Proving Temple's hypothesis for ¹Σ⁺, ³Σ⁺ and ³Π in NHe⁷⁺ at R = 0.6 bohr

Two electrons move in the continuum around fixed nuclei: N and He are a distance R apart, where R = 0.6. In atomic units Ĥ = h₁ + h₂ + 1/r₁₂, with h = −∇²/2 − 7/r_N − 2/r_He. Energies omit the nuclear repulsion, 14/0.6 ≈ 23.333. The point group is C∞v, of whose rotations about the z axis only multiples of 45° are used to sort the states. In each of the sectors ¹Σ⁺ (totally symmetric), ³Σ⁺ and ³Π (transforming like x), the levels are E₀ ≤ E₁ ≤ …, with each multiplet counted once. How much repulsion must a bound on E₁ keep for Temple's inequality to bound E₀?

Bounds are rounded outwards (lower ones and ρ down, upper ones up). Gaps and widths come from the printed numbers, and the gaps are rounded up.

For a normalized ψ of K symmetrized correlated Gaussians, λ = ⟨Ĥ⟩ is an upper bound and r = (Ĥ − λ)ψ is the residual. If λ < ρ ≤ E₁, then (Ĥ − E₀)(Ĥ − ρ) ≥ 0, which gives Temple's E₀ ≥ λ − ‖r‖²/(ρ − λ). Even with half its kinetic energy, h is certified to stay above −54. So with T the electrons' kinetic energy and any s > 0, Ĥ + c ≥ (T + s)/2 for c = 108 + s/2. Dividing the product by Ĥ + c discounts the residual's short wavelengths, and gives the weighted bound E₀ ≥ λ − μ(ρ + c)/(ρ − λ) for a certified μ ≥ 2⟨r|(T + s)⁻¹|r⟩. Both norms are rounded up far enough to cover the rounding of λ.

The states of h below −3.4 are counted by the eigenvalues above 1 of its Birman–Schwinger kernel. Expanding that in 1300 Sturmians, with a bound on the rest, shows that eigenvalue number 15 is at most 0.898, so there are only 14: 6×σ + 3×π + δ. Gaussian orbitals |i⟩ approximate those, and 6×σ + 3×π + δ more, marked °, allow for correlation. Bounds on their residuals prove h ≥ Σ eᵢ|i⟩⟨i| − 3.4(1 − P), where P projects on all 28. These are the main ones used below, with their radius about the centre of charge, their mean inverse distance from each kind of centre (which shows where they sit) and their e:

orbital | √⟨r²⟩ | ⟨1/r_N⟩ | ⟨1/r_He⟩ | e
1σ | 0.277 | 6.98 | 1.70 | −27.869
2σ | 0.618 | 2.01 | 3.01 | −11.075
1π | 0.708 | 1.89 | 1.38 | −8.721
3σ | 0.887 | 1.86 | 0.98 | −8.019
4σ | 1.1 | 1.15 | 1.30 | −4.889
5σ | 1.5 | 0.93 | 1.12 | −4.670
2π | 1.2 | 1.01 | 1.05 | −4.566
3π | 1.6 | 0.89 | 0.73 | −4.077
6σ | 1.9 | 0.87 | 0.58 | −3.818
7σ° | 1.2 | 1.42 | 1.50 | −1.977
4π° | 1.4 | 1.44 | 0.98 | −1.496
8σ° | 1.3 | 1.60 | 1.96 | −1.254
9σ° | 1.1 | 1.59 | 2.84 | −0.705
5π° | 0.88 | 1.95 | 1.83 | −0.608
6π° | 0.48 | 4.83 | 1.65 | 11.978
11σ° | 0.46 | 4.94 | 2.50 | 12.434
12σ° | 0.42 | 11.25 | 1.64 | 20.346

Without repulsion a configuration has its bare energy, the sum of its e. A state with an electron outside P is only known to lie above −27.869 − 3.4 = −31.269, a ceiling on every bound from these orbitals. Bazley's projection restores part of the repulsion: by Cauchy–Schwarz, 1/r₁₂ is at least the operator that is (Q r₁₂ Q)⁻¹ on a set Q of configurations and 0 elsewhere, so that replacement lowers every level. A bound is set either by an eigenvalue of the matrix inside Q or by something left outside. Q starts from the lowest two configurations. Each later step adds the lowest one outside if that holds the bound down, and otherwise the one that gains most at that step. The first few give a certificate: with their bare energies D on a diagonal and a rounded matrix M ≥ Q r₁₂ Q, completing squares in D + M⁻¹ − x leaves as many negative ones as there are eigenvalues below x. That is done with the exact M⁻¹ and shown rounded, without terms under 0.0005, and rounding M and x can leave it a little below the table's row for the same configurations. The conclusions use each table's last row, and not these short certificates. Each table also shows how far below λ the two bounds on E₀ fall with that ρ, rounded up.

¹Σ⁺ has 12·13/2 (σ⊗σ) + 6·7/2 (π⊗π) + 2·3/2 (δ⊗δ) = 102 configurations. With K = 128 (13 s), λ = −51.5271075, ‖r‖² = 12.5, s = 20, c = 118 and μ = 6.34×10⁻⁶.

added to Q | its bare energy | ρ set by | ρ | ρ − λ | Temple gap | weighted gap
nothing |  | 1σ 2σ | −38.95 | 12.5771075 | 0.994 | 0.0000399
(1σ)² | −27.869 − 27.869 = −55.738 | 1σ 2σ | −38.95 | 12.5771075 | 0.994 | 0.0000399
1σ 2σ | −27.869 − 11.075 = −38.944 | Q's matrix | −37.40 | 14.1271075 | 0.885 | 0.0000362
1σ 5σ | −27.869 − 4.670 = −32.539 | Q's matrix | −37.36 | 14.1671075 | 0.883 | 0.0000361
1σ 7σ° | −27.869 − 1.977 = −29.846 | Q's matrix | −37.31 | 14.2171075 | 0.880 | 0.0000360
1σ 11σ° | −27.869 + 12.434 = −15.435 | Q's matrix | −37.27 | 14.2571075 | 0.877 | 0.0000359
1σ 4σ | −27.869 − 4.889 = −32.758 | Q's matrix | −37.22 | 14.3071075 | 0.874 | 0.0000358
all 102 |  | Q's matrix | −37.08 | 14.4471075 | 0.866 | 0.0000356

Dropping the repulsion already gives ρ > λ. For the first three, with x = −37.356:

rows of M | rows of M⁻¹, to four decimals | diagonal of D + M⁻¹ − x
0.314  −0.061  −0.022 | 3.2531  0.3213  0.0857 | −15.1289
−0.061  0.660  −0.159 | 0.3213  1.5885  0.1813 | 0.0005
−0.022  −0.159  1.432 | 0.0857  0.1813  0.7198 | 5.5368

The quadratic form is about −15.129(v₁ − 0.021v₂ − 0.006v₃)² + 5.537(v₃ + 0.033v₂)² + 0.0013v₂². Outside Q nothing is below 1σ 3σ at −35.888, so E₁ ≥ −37.356.

³Σ⁺ has 12·11/2 (σ⊗σ) + 6·5/2 (π⊗π) + 2·1/2 (δ⊗δ) = 82 configurations. With K = 256 (43 s), λ = −37.317168, ‖r‖² = 8.30, s = 20, c = 118 and μ = 1.48×10⁻⁵.

added to Q | its bare energy | ρ set by | ρ | ρ − λ | Temple gap | weighted gap
nothing |  | 1σ 3σ | −35.89 | 1.427168 | 5.82 | 0.000852
1σ 2σ | −27.869 − 11.075 = −38.944 | 1σ 3σ | −35.89 | 1.427168 | 5.82 | 0.000852
1σ 3σ | −27.869 − 8.019 = −35.888 | Q's matrix | −34.66 | 2.657168 | 3.13 | 0.000465
1σ 6σ | −27.869 − 3.818 = −31.687 | Q's matrix | −34.62 | 2.697168 | 3.08 | 0.000458
1σ 8σ° | −27.869 − 1.254 = −29.123 | Q's matrix | −34.58 | 2.737168 | 3.04 | 0.000452
1σ 9σ° | −27.869 − 0.705 = −28.574 | Q's matrix | −34.56 | 2.757168 | 3.02 | 0.000448
1σ 12σ° | −27.869 + 20.346 = −7.523 | Q's matrix | −34.54 | 2.777168 | 2.99 | 0.000445
all 82 |  | Q's matrix | −34.49 | 2.827168 | 2.94 | 0.000438

Dropping the repulsion already gives ρ > λ. For the first three, with x = −34.614:

rows of M | rows of M⁻¹, to four decimals | diagonal of D + M⁻¹ − x
0.703  −0.044  −0.010 | 1.4279  0.0826  0.0195 | −2.9021
−0.044  0.814  −0.228 | 0.0826  1.2812  0.1723 | 0.0072
−0.010  −0.228  1.700 | 0.0195  0.1723  0.6115 | 3.5385

The quadratic form is about 3.538(v₃ + 0.006v₁ + 0.049v₂)² − 2.902(v₁ − 0.028v₂)² + 0.0011v₂². Outside Q nothing is below 1σ 4σ at −32.758, so E₁ ≥ −34.614.

³Π has 12·6 (σ⊗π) + 6·2 (π⊗δ) = 84 configurations. With K = 256 (32 s), λ = −34.96086, ‖r‖² = 18.1, s = 20, c = 118 and μ = 0.000146. This ψ also reaches ³Φ, which Bazley's bound puts above −31.269.

added to Q | its bare energy | ρ set by | ρ | ρ − λ | Temple gap | weighted gap
nothing |  | 1σ 2π | −32.44 | 2.52086 | 7.19 | 0.00496
1σ 1π | −27.869 − 8.721 = −36.590 | 1σ 2π | −32.44 | 2.52086 | 7.19 | 0.00496
1σ 2π | −27.869 − 4.566 = −32.435 | 1σ 3π | −31.95 | 3.01086 | 6.02 | 0.00418
1σ 3π | −27.869 − 4.077 = −31.946 | Q's matrix | −31.61 | 3.35086 | 5.41 | 0.00377
1σ 5π° | −27.869 − 0.608 = −28.477 | Q's matrix | −31.56 | 3.40086 | 5.33 | 0.00372
1σ 4π° | −27.869 − 1.496 = −29.365 | Q's matrix | −31.53 | 3.43086 | 5.28 | 0.00368
1σ 6π° | −27.869 + 11.978 = −15.891 | Q's matrix | −31.53 | 3.43086 | 5.28 | 0.00368
all 84 |  | Q's matrix | −31.52 | 3.44086 | 5.27 | 0.00367

Dropping the repulsion already gives ρ > λ. For the first three, with x = −31.603:

rows of M | rows of M⁻¹, to four decimals | diagonal of D + M⁻¹ − x
0.712  −0.082  −0.193 | 1.4634  0.0881  0.1800 | −3.5236
−0.082  1.213  0.073 | 0.0881  0.8321  −0.0285 | 0.0001
−0.193  0.073  1.533 | 0.1800  −0.0285  0.6763 | 0.3333

The quadratic form is about −3.524(v₁ − 0.025v₂ − 0.051v₃)² + 0.343(v₃ − 0.070v₂)² + 0.0006v₂². Outside Q nothing is below the ceiling at −31.269, so E₁ ≥ −31.603.

Below, E₀ is enclosed by λ and the smallest gap. Separate Ritz calculations bound E₁ from above. The width of E₀'s enclosure is given relative to the ionization energy (the ion's ground energy, from a separate trial function, less this level's upper bound: −27.866 + 51.527 = 23.661 for ¹Σ⁺, −27.866 + 37.317 = 9.451 for ³Σ⁺, −27.866 + 34.960 = 7.094 for ³Π).

sector | leading configurations of E₀ → E₁ (uncertified) | E₀ | width | E₁ | E₁ − E₀
¹Σ⁺ | (1σ)² (over 99%) → 1σ 2σ (98%) | [−51.5271431, −51.5271075] | 0.00015% | [−37.08, −36.992] | [14.447, 14.536]
³Σ⁺ | 1σ 2σ (over 99%) → 1σ 3σ (98%) | [−37.317606, −37.317168] | 0.0046% | [−34.49, −34.467] | [2.827, 2.851]
³Π | 1σ 1π (99%) → 1σ 2π (over 99%) | [−34.96453, −34.96086] | 0.052% | [−31.52, −31.458] | [3.440, 3.507]

The second Ritz value of ψ's Gaussians, −36.892 in ¹Σ⁺ and −31.421 in ³Π, is above E₁ and would be a false ρ. The lowest triplet is ³Σ⁺, as the same methods give ³Π ≥ −34.96453, ³Δ ≥ −31.291 and at least −31.269 in every other sector.